Frustration among eleven commuting Pauli strings on five qubits

Each site has a spin ½ with Pauli matrices X, Y, Z, and a string is a product of these. Using the relations among its commuting terms, find the lowest eigenvalue E₀ of
  (a) H = 4Y₁X₂Z₄ − 3X₁Z₂Z₅ + 5X₁Y₃Y₄ − 5Y₁Z₃Y₅ − 5Z₁X₄X₅ − 5Y₂Y₄Y₅ − 3Z₁X₂Y₃X₄ − 5X₁X₂Y₄X₅ − 4Z₁X₃Y₄Y₅ − 2X₁Z₃X₄Z₅ − 3Z₂Y₃Y₄Z₅
  (b) H = −Z₁X₃Y₄ − X₁X₄Z₅ + 2X₂Y₃X₄ − 2Z₂Y₄Y₅ + 2Z₃Z₄X₅ − Z₁X₂Z₃Z₄ − 2Z₁Z₂X₃Y₅ − Z₁Y₃X₄X₅ − 2X₁Z₃Y₄Y₅ − Z₂Z₃X₄Z₅ + X₂X₃Y₄X₅
  (c) H = X₁X₂Z₃ − 2Z₁Y₃Y₄ − 2Y₁X₃Y₅ − X₁X₄Z₅ + 2Z₂X₃X₄ − 2X₂Y₄Y₅ − 2Z₃Z₄X₅ − 3X₁Y₂Y₃X₄ + Y₁Y₂Z₃X₅ + 2Y₁Y₃Z₄Z₅ − 2Z₂Y₃Y₄X₅
  (d) H = −3Z₁X₂X₃ − 2Y₁Y₂X₄ − 3X₁Z₂X₅ − 3Y₁Z₃Y₅ − X₂Y₄Y₅ − X₃X₄X₅ + Z₁Y₂Y₃Z₄ − Y₁X₂Z₃Y₄ + 3X₁Z₃Z₄X₅ − 3Y₁Y₃X₄Z₅ − Y₂Z₃X₄Y₅

(a) Give each string the sign that H favours: g₁ = −Y₁X₂Z₄, g₂ = X₁Z₂Z₅, g₃ = −X₁Y₃Y₄, g₄ = Y₁Z₃Y₅, g₅ = Z₁X₄X₅, g₆ = Y₂Y₄Y₅, g₇ = Z₁X₂Y₃X₄, g₈ = X₁X₂Y₄X₅, g₉ = Z₁X₃Y₄Y₅, g₁₀ = X₁Z₃X₄Z₅, g₁₁ = Z₂Y₃Y₄Z₅. With the projectors uₖ = (1 − gₖ)/2,
  H = −44 + 8u₁ + 6u₂ + 10u₃ + 10u₄ + 10u₅ + 10u₆ + 6u₇ + 10u₈ + 8u₉ + 4u₁₀ + 6u₁₁.

Where a product is −1, at least one factor is −1. Among the frustrated products are
  g₁g₃g₇ = (−Z₁X₂Y₃X₄)(Z₁X₂Y₃X₄) = −1, so u₁ + u₃ + u₇ ≥ 1
  g₂g₃g₁₁ = (−Z₂Y₃Y₄Z₅)(Z₂Y₃Y₄Z₅) = −1, so u₂ + u₃ + u₁₁ ≥ 1
  g₂g₆g₈ = (−X₁X₂Y₄X₅)(X₁X₂Y₄X₅) = −1, so u₂ + u₆ + u₈ ≥ 1
With weights 6, 4 and 2 they add up to 6u₁ + 6u₂ + 10u₃ + 2u₆ + 6u₇ + 2u₈ + 4u₁₁ ≥ 12. No coefficient exceeds H's, so E₀ ≥ −44 + 12 = −32.

The strings g₁, g₂, g₃, g₄ and g₅ are independent, so some state has g₁ = g₃ = g₄ = g₅ = 1, g₂ = −1. In it
  g₆ = −g₁g₂g₅ = 1
  g₇ = −g₁g₃ = −1
  g₈ = g₁g₅ = 1
  g₉ = g₃g₄ = 1
  g₁₀ = g₄g₅ = 1
  g₁₁ = −g₂g₃ = 1
It pays for g₂ and g₇, and has energy −44 + 6 + 6 = −32. The bounds meet, so E₀ = −32.

(b) Let g₁ = Z₁X₃Y₄, g₂ = X₁X₄Z₅, g₃ = −X₂Y₃X₄, g₄ = Z₂Y₄Y₅, g₅ = −Z₃Z₄X₅, g₆ = Z₁X₂Z₃Z₄, g₇ = Z₁Z₂X₃Y₅, g₈ = Z₁Y₃X₄X₅, g₉ = X₁Z₃Y₄Y₅, g₁₀ = Z₂Z₃X₄Z₅, g₁₁ = −X₂X₃Y₄X₅. Then
  H = −16 + 2u₁ + 2u₂ + 4u₃ + 4u₄ + 4u₅ + 2u₆ + 4u₇ + 2u₈ + 4u₉ + 2u₁₀ + 2u₁₁.

Among the frustrated products are
  g₂g₅g₉ = (−X₁Z₃Y₄Y₅)(X₁Z₃Y₄Y₅) = −1, so u₂ + u₅ + u₉ ≥ 1
  g₄g₅g₁₀ = (−Z₂Z₃X₄Z₅)(Z₂Z₃X₄Z₅) = −1, so u₄ + u₅ + u₁₀ ≥ 1
  g₆g₈g₁₁ = (X₂X₃Y₄X₅)(−X₂X₃Y₄X₅) = −1, so u₆ + u₈ + u₁₁ ≥ 1
With weights 2, 2 and 2 they add up to 2u₂ + 2u₄ + 4u₅ + 2u₆ + 2u₈ + 2u₉ + 2u₁₀ + 2u₁₁ ≥ 6, so E₀ ≥ −16 + 6 = −10.

The strings g₁, g₂, g₃, g₄ and g₅ are independent, so some state has g₁ = g₂ = g₃ = g₄ = 1, g₅ = −1. In it
  g₆ = −g₁g₃ = −1
  g₇ = g₁g₄ = 1
  g₈ = −g₁g₅ = 1
  g₉ = −g₂g₅ = 1
  g₁₀ = −g₄g₅ = 1
  g₁₁ = −g₃g₅ = 1
It pays for g₅ and g₆, and has energy −16 + 4 + 2 = −10. The bounds meet, so E₀ = −10.

(c) Let g₁ = −X₁X₂Z₃, g₂ = Z₁Y₃Y₄, g₃ = Y₁X₃Y₅, g₄ = X₁X₄Z₅, g₅ = −Z₂X₃X₄, g₆ = X₂Y₄Y₅, g₇ = Z₃Z₄X₅, g₈ = X₁Y₂Y₃X₄, g₉ = −Y₁Y₂Z₃X₅, g₁₀ = −Y₁Y₃Z₄Z₅, g₁₁ = Z₂Y₃Y₄X₅. Then
  H = −20 + 2u₁ + 4u₂ + 4u₃ + 2u₄ + 4u₅ + 4u₆ + 4u₇ + 6u₈ + 2u₉ + 4u₁₀ + 4u₁₁.

Among the frustrated products are
  g₂g₄g₁₀ = (Y₁Y₃Z₄Z₅)(−Y₁Y₃Z₄Z₅) = −1, so u₂ + u₄ + u₁₀ ≥ 1
  g₂g₇g₈g₉ = (−Z₁X₃X₄X₅)(X₁Y₂Y₃X₄)(−Y₁Y₂Z₃X₅) = (Y₁Y₂Z₃X₅)(−Y₁Y₂Z₃X₅) = −1, so u₂ + u₇ + u₈ + u₉ ≥ 1
With weights 2 and 2 they add up to 4u₂ + 2u₄ + 2u₇ + 2u₈ + 2u₉ + 2u₁₀ ≥ 4, so E₀ ≥ −20 + 4 = −16.

The strings g₁, g₂, g₃, g₄ and g₅ are independent, so some state has g₁ = g₂ = g₃ = g₅ = 1, g₄ = −1. In it
  g₆ = g₁g₂g₃ = 1
  g₇ = −g₂g₃g₄ = 1
  g₈ = g₁g₅ = 1
  g₉ = g₁g₃g₄g₅ = −1
  g₁₀ = −g₂g₄ = 1
  g₁₁ = −g₂g₃g₄g₅ = 1
It pays for g₄ and g₉, and has energy −20 + 2 + 2 = −16. The bounds meet, so E₀ = −16.

(d) Let g₁ = Z₁X₂X₃, g₂ = Y₁Y₂X₄, g₃ = X₁Z₂X₅, g₄ = Y₁Z₃Y₅, g₅ = X₂Y₄Y₅, g₆ = X₃X₄X₅, g₇ = −Z₁Y₂Y₃Z₄, g₈ = Y₁X₂Z₃Y₄, g₉ = −X₁Z₃Z₄X₅, g₁₀ = Y₁Y₃X₄Z₅, g₁₁ = Y₂Z₃X₄Y₅. Then
  H = −22 + 6u₁ + 4u₂ + 6u₃ + 6u₄ + 2u₅ + 2u₆ + 2u₇ + 2u₈ + 6u₉ + 6u₁₀ + 2u₁₁.

Among the frustrated products are
  g₁g₃g₇g₉ = (Y₁Y₂X₃X₅)(−Z₁Y₂Y₃Z₄)(−X₁Z₃Z₄X₅) = (X₁Z₃Z₄X₅)(−X₁Z₃Z₄X₅) = −1, so u₁ + u₃ + u₇ + u₉ ≥ 1
  g₁g₆g₈g₉ = (Z₁X₂X₄X₅)(Y₁X₂Z₃Y₄)(−X₁Z₃Z₄X₅) = (X₁Z₃Z₄X₅)(−X₁Z₃Z₄X₅) = −1, so u₁ + u₆ + u₈ + u₉ ≥ 1
  g₃g₅g₉g₁₁ = (−X₁Y₂Y₄Z₅)(−X₁Z₃Z₄X₅)(Y₂Z₃X₄Y₅) = (−Y₂Z₃X₄Y₅)(Y₂Z₃X₄Y₅) = −1, so u₃ + u₅ + u₉ + u₁₁ ≥ 1
With weights 2, 2 and 2 they add up to 4u₁ + 4u₃ + 2u₅ + 2u₆ + 2u₇ + 2u₈ + 6u₉ + 2u₁₁ ≥ 6, so E₀ ≥ −22 + 6 = −16.

The strings g₁, g₂, g₃, g₄ and g₅ are independent, so some state has g₁ = g₂ = g₃ = g₄ = g₅ = 1. In it
  g₆ = g₁g₂g₃ = 1
  g₇ = g₁g₂g₄g₅ = 1
  g₈ = g₄g₅ = 1
  g₉ = −g₂g₃g₄g₅ = −1
  g₁₀ = g₁g₂g₃g₄ = 1
  g₁₁ = g₂g₄ = 1
It pays for g₉, and has energy −22 + 6 = −16. The bounds meet, so E₀ = −16.